The hyperfine ground state of a copper complex with 17 nuclei

A spin 1/2, S₁, has H = Σ A S₁·I (model values, MHz) with 1 × ⁶³Cu (I = 3/2, A = 50), 4 × ³⁵Cl (I = 3/2, A = 8), 4 × ¹⁴N (I = 1, A = 5) and 8 × ³⁵Cl (I = 3/2, A = −10). Bound the lowest energy E₀.

Bounds are rounded outwards (lower ones down, upper ones up), term by term in the sums for δ. Errors come from the printed bounds.

E₀ is at least the sum of the minima of H's parts, and for spins a ≤ b a dot product lies between −a(b+1) and ab. Nucleus by nucleus, E₀ ≥ −50×(1/2)×(3/2 + 1) − 4×8×(1/2)×(3/2 + 1) − 4×5×(1/2)×(1 + 1) − 8×10×(1/2)×(3/2) = −182.5.

Call the groups' total spins S₂ to S₅. A star of bonds has no sign problem, so by Perron–Frobenius the ground state has each at its largest size, K = 3/2 for S₂, 4×3/2 = 6 for S₃, 4×1 = 4 for S₄ and 8×3/2 = 12 for S₅. Lieb–Mattis gives its total spin, S = |3/2 + 6 + 4 − 12 − 1/2| = 1. The collinear state gives E₀ ≤ −(1/2)×(50×3/2 + 8×6 + 5×4 + 10×12) = −131.5, and group by group E₀ ≥ −50×(1/2)×(3/2 + 1) − 8×(1/2)×(6 + 1) − 5×(1/2)×(4 + 1) − 10×(1/2)×12 = −163.

Slice the couplings into nested layers, each with one coupling to a sum of spins S(…):
  42 S₁·S₂ ≥ −42×(1/2)×(3/2 + 1) = −52.5
  3 S₁·S(2,3) ≥ −3×(1/2)×(15/2 + 1) = −12.75
  5 S₁·S(2,3,4) ≥ −5×(1/2)×(23/2 + 1) = −31.25
  −10 S₁·S₅ ≥ −10×(1/2)×12 = −60
So E₀ ≥ −156.5.

The negative couplings give at least −60, and the positive ones can be treated better. For spin 1/2 and A > 0 the ground state has every group up and the central spin down, mixed with single flip-flops. Its energy is −ΣAK/2 − δ, where the secular equation reads δ = Σ A²K/(2ΣAK + 2δ − A). Here 2ΣAK = 286 and A²K = 50²×3/2 = 3750, 8²×6 = 384, 5²×4 = 100. The right side falls with δ, so upper and lower bounds alternate, starting from half the largest A:
  δ ≤ 25 gives δ ≥ 3750/286 + 384/328 + 100/331 ≥ 13.11 + 1.17 + 0.3 = 14.58
  δ ≥ 14.58 gives δ ≤ 3750/265.16 + 384/307.16 + 100/310.16 ≤ 14.15 + 1.26 + 0.33 = 15.74
  δ ≤ 15.74 gives δ ≥ 3750/267.48 + 384/309.48 + 100/312.48 ≥ 14.019 + 1.24 + 0.32 = 15.579
  δ ≥ 15.579 gives δ ≤ 3750/267.158 + 384/309.158 + 100/312.158 ≤ 14.037 + 1.243 + 0.321 = 15.601
So E₀ ≥ −60 − (286/4 + 15.601) = −147.101.

From above, couple spins of sizes a and b to c (a ⊗ b → c), step by step. In a coupled state Sᵢ acts as gᵢS(X) (projection theorem), with g = 1 at first. Joining X to Y adds the energy G times the product S(X)·S(Y), where G = Σ A gᵢgⱼ over the bonds between them:
  Align S(2,3,4) to 23/2: g = 3/23 for spin 3/2, 8/23 for spin 4 and 12/23 for spin 6.
  S₁ with S(2,3,4), 1/2 ⊗ 23/2 → 11: product (132 − 0.75 − 143.75)/2 = −6.25, G = 50×(3/23) + 8×(12/23) + 5×(8/23) = 286/23, energy −3575/46; g scales by (0.75 − 6.25)/132 = −1/24 and 25/24.
  S(1,2,3,4) with S₅, 11 ⊗ 12 → 1: product (2 − 132 − 156)/2 = −143, G = −10×(−1/24) = 5/12, energy −715/12.
So E₀ ≤ −3575/46 − 715/12 < −137.30, with S = 1.

Diagonalizing 935 states certifies −142.48 ≤ E₀ ≤ −142.47 MHz. Measured from the upper end, and relative to the 10.97 that it gains below the collinear state, the errors are 365% for nuclei, 187% for groups, 128% for layers, 42% for δ and 47% for the coupled state. At total Sᶻ = 1, ⟨Sᶻ⟩ ≈ 0.238 for S₁, −0.736 for S₂, −2.999 for S₃, −2.000 for S₄ and 6.496 for S₅, which add up to it apart from rounding.